Stacking of close-packed layers, with V₂, V₃, V₄ and V₆

An infinite stack of close-packed layers has each layer in position A, B or C, unlike the one below. Let δₖ be 1 if layers i − k and i have the same position, and 0 otherwise. The energy is the sum over i of w = V₂δ₂ + V₃δ₃ + V₄δ₄ + V₆δ₆. Bound the least energy per layer, E₀, over all sequences, for (V₂, V₃, V₄, V₆) = (8, 2, −6, 7), (−4, 3, 4, −1) and (1, 1, 1, −2).

Call a layer h if its two neighbours have the same position, and c otherwise. Then δ₂ = 1 after h, δ₃ = 1 after cc, δ₄ = 1 after chc, hch or hhh and δ₆ = 1 after ccccc, cchcc, chcch, chchh, chhhc, hcchc, hchch, hchhh, hhchc, hhhch or hhhhh. A sequence is a walk v → v′ on 16 states, the last four symbols, and w(x) is the cost of appending x. For any function u, u(v′) − u(v) telescopes, so E₀ ≥ min [w + u(v′) − u(v)] over all steps. Any cycle's mean cost is an upper bound, and the best u reaches the minimum mean cycle.

For (8, 2, −6, 7), no step is cheaper than appending c to ccch, so E₀ ≥ −6. Howard's policy iteration chooses one step p from each state, at first the cheapest. It keeps the best cycle, reroutes the states that miss it, and solves u(v) = w − (cycle mean) + u(v′) along p. The next round takes the steps of least w + u(v′). The table gives each round's p, after rerouting, and its u.

v | w(c) | w(h) | p₁ | u₁ | p₂ | u₂
cccc | 9 | 8 | h | 0 | h | 23/3
ccch | −6 | 8 | c | −52/7 | c | 0
cchc | 9 | 2 | h | −6/7 | h | 19/3
cchh | 0 | 2 | c | 26/7 | c | 32/3
chcc | 2 | 15 | c | 20/7 | c | 28/3
chch | −6 | 15 | c | −16/7 | c | 14/3
chhc | 2 | 2 | c | 30/7 | c | 11
chhh | 7 | 2 | h | 36/7 | h | 37/3
hccc | 2 | 8 | c | 10/7 | h | 23/3
hcch | 1 | 8 | c | −3/7 | c | 7
hchc | 2 | 9 | c | 30/7 | c | 11
hchh | 0 | 9 | c | 26/7 | c | 32/3
hhcc | 2 | 8 | c | 20/7 | c | 28/3
hhch | 1 | 8 | c | 33/7 | c | 35/3
hhhc | 2 | 9 | c | 30/7 | c | 11
hhhh | 0 | 9 | c | 26/7 | c | 32/3

Gaps are relative to the full range of the energy per layer, from the minimum to the maximum mean cycle, 26/3.
Round 1: repeating (hchcccc) = 7H gives E₀ ≤ 4/7. The worst step, hccc → ccch, gives E₀ ≥ 8 − 52/7 − 10/7 = −6/7, a gap of 16%.
Round 2: repeating (chccch) = 18R gives E₀ ≤ 1/3. Take u = u₂. Then no excess Δ = w + u(v′) − u(v) − 1/3 is negative:

v | u | Δ(c) | Δ(h)
cccc | 23/3 | 26/3 | 0
ccch | 0 | 0 | 55/3
cchc | 19/3 | 35/3 | 0
cchh | 32/3 | 0 | 10/3
chcc | 28/3 | 0 | 37/3
chch | 14/3 | 0 | 62/3
chhc | 11 | 0 | 7/3
chhh | 37/3 | 16/3 | 0
hccc | 23/3 | 5/3 | 0
hcch | 7 | 0 | 34/3
hchc | 11 | 0 | 7/3
hchh | 32/3 | 0 | 31/3
hhcc | 28/3 | 0 | 16/3
hhch | 35/3 | 0 | 20/3
hhhc | 11 | 0 | 28/3
hhhh | 32/3 | 0 | 26/3

Δ vanishes along chch → hchc → chcc → hccc → ccch → cchc → chch, which repeats (ccchch), the polytype 18R with layers ABCABACABCACBCABCB, so E₀ = (2V₂ + 2V₃ + 3V₄)/6 = 1/3. No other cycle ties. A cheapest fault, …(ccchch) cccchch (ccchch)…, pays 5/3 on hccc → cccc. Now vary V₃ alone. As E₀ is concave, certificates at the crossings and limits (not shown) prove the whole table.

a ground state | E₀ | range
(c) = 3C | 7 + V₃ | V₃ ≤ −13
(cccch) = 10H | (9 + 3V₃)/5 | −13 ≤ V₃ ≤ −73/6
(cccchch) = 7H | (3V₃ − 2)/7 | −73/6 ≤ V₃ ≤ −1/2
(ccchch) = 18R | (V₃ − 1)/3 | −1/2 ≤ V₃ ≤ 11/2
(ch) = 4H | 3/2 | V₃ ≥ 11/2

For (−4, 3, 4, −1), no step is cheaper than appending h to chcc, so E₀ ≥ −4 − 1 = −5.

v | w(c) | w(h) | p₁ | u₁ | p₂ | u₂
cccc | 2 | −4 | h | −5/2 | h | −11/4
ccch | 4 | −4 | h | −1/4 | h | −1/2
cchc | 2 | 0 | h | −3/4 | h | −3/4
cchh | 0 | 0 | c | 2 | h | 7/4
chcc | 3 | −5 | h | −7/2 | h | −15/4
chch | 4 | −5 | h | −5/2 | h | −5/2
chhc | 3 | 0 | h | 1/4 | h | 1/4
chhh | −1 | 0 | c | 0 | c | 0
hccc | 3 | −4 | h | −5/2 | h | −11/4
hcch | 3 | −4 | h | −1/4 | h | −1/2
hchc | 3 | −1 | h | −7/4 | h | −7/4
hchh | 0 | −1 | h | 3/4 | h | 3/4
hhcc | 3 | −4 | h | −5/2 | h | −11/4
hhch | 3 | −4 | h | −3/2 | h | −3/2
hhhc | 3 | −1 | h | −3/4 | h | −3/4
hhhh | 0 | −1 | c | 1 | c | 1

Gaps are relative to the full range, 15/4.
Round 1: repeating (chhh) = 8H gives E₀ ≤ −7/4. The worst step, cchh → chhh, gives E₀ ≥ −2, a gap of 6.7%.
Round 2: repeating (chhh) = 8H gives E₀ ≤ −7/4. Take u = u₂. Then no excess Δ = w + u(v′) − u(v) + 7/4 is negative:

v | u | Δ(c) | Δ(h)
cccc | −11/4 | 15/4 | 0
ccch | −1/2 | 11/2 | 0
cchc | −3/4 | 3/4 | 0
cchh | 7/4 | 1/4 | 0
chcc | −15/4 | 23/4 | 0
chch | −5/2 | 13/2 | 0
chhc | 1/4 | 7/4 | 0
chhh | 0 | 0 | 11/4
hccc | −11/4 | 19/4 | 0
hcch | −1/2 | 9/2 | 0
hchc | −7/4 | 11/4 | 0
hchh | 3/4 | 5/4 | 0
hhcc | −11/4 | 19/4 | 0
hhch | −3/2 | 9/2 | 0
hhhc | −3/4 | 11/4 | 0
hhhh | 1 | 0 | 3/4

Δ vanishes along chhh → hhhc → hhch → hchh → chhh, which repeats (chhh), the polytype 8H with layers ABCBCBAB, so E₀ = (3V₂ + 2V₄ + 3V₆)/4 = −7/4. No other cycle ties. A cheapest fault, …(chhh) chhchhh (chhh)…, pays 5/4 on hchh → chhc. Now vary V₆ alone.

a ground state | E₀ | range
(h) = 2H | V₆ | V₆ ≤ −4
(chhh) = 8H | (3V₆ − 4)/4 | −4 ≤ V₆ ≤ −4/9
(chh) = 9R | −4/3 | V₆ ≥ −4/9

For (1, 1, 1, −2), no step is cheaper than appending c to chhh, so E₀ ≥ −2.

v | w(c) | w(h) | p₁ | u₁ | p₂ | u₂ | p₃ | u₃
cccc | −1 | 1 | c | 0 | c | 0 | c | 0
ccch | 1 | 1 | c | 6 | c | 6 | c | 6
cchc | −1 | 2 | c | 4 | c | 4 | c | 4
cchh | 0 | 2 | c | 7 | c | 7 | c | 7
chcc | 1 | −1 | c | 4 | c | 4 | c | 4
chch | 1 | −1 | h | 7 | h | 7 | h | 6
chhc | 1 | 2 | c | 6 | c | 6 | c | 6
chhh | −2 | 2 | c | 8 | c | 5 | c | 5
hccc | 1 | 1 | c | 2 | c | 2 | c | 2
hcch | −1 | 1 | c | 4 | c | 4 | c | 4
hchc | 1 | 0 | h | 8 | c | 6 | c | 6
hchh | 0 | 0 | c | 7 | c | 7 | h | 6
hhcc | 1 | 1 | c | 4 | c | 4 | c | 4
hhch | −1 | 1 | c | 8 | c | 6 | c | 6
hhhc | 1 | 0 | h | 9 | c | 6 | c | 6
hhhh | 0 | 0 | c | 10 | c | 7 | c | 7

Gaps are relative to the full range, 13/6.
Round 1: repeating (c) = 3C gives E₀ ≤ −1. The worst step, hhhc → hhcc, gives E₀ ≥ 1 + 4 − 9 = −4, a gap of 138%.
Round 2: repeating (c) = 3C gives E₀ ≤ −1. The worst step, hchh → chhh, gives E₀ ≥ 5 − 7 = −2, a gap of 46%.
Round 3: repeating (c) = 3C gives E₀ ≤ −1. Take u = u₃. Then no excess Δ = w + u(v′) − u(v) + 1 is negative:

v | u | Δ(c) | Δ(h)
cccc | 0 | 0 | 8
ccch | 6 | 0 | 3
cchc | 4 | 0 | 5
cchh | 7 | 0 | 1
chcc | 4 | 0 | 0
chch | 6 | 2 | 0
chhc | 6 | 0 | 3
chhh | 5 | 0 | 5
hccc | 2 | 0 | 6
hcch | 4 | 0 | 5
hchc | 6 | 0 | 1
hchh | 6 | 1 | 0
hhcc | 4 | 0 | 2
hhch | 6 | 0 | 2
hhhc | 6 | 0 | 1
hhhh | 7 | 0 | 1

Δ vanishes along cccc → cccc, which repeats (c), the polytype 3C with layers ABC, so E₀ = V₃ + V₆ = −1. The only other such cycle, (cch) = 6H, shares no state with it, so there is no residual entropy. Now vary V₄ alone.

a ground state | E₀ | range
(h) = 2H | V₄ − 1 | V₄ ≤ −1
(chchhh) = 6H | (2V₄ − 4)/3 | −1 ≤ V₄ ≤ 0
(cch) = 6H | (V₄ − 4)/3 | 0 ≤ V₄ ≤ 1
(c) = 3C | −1 | V₄ ≥ 1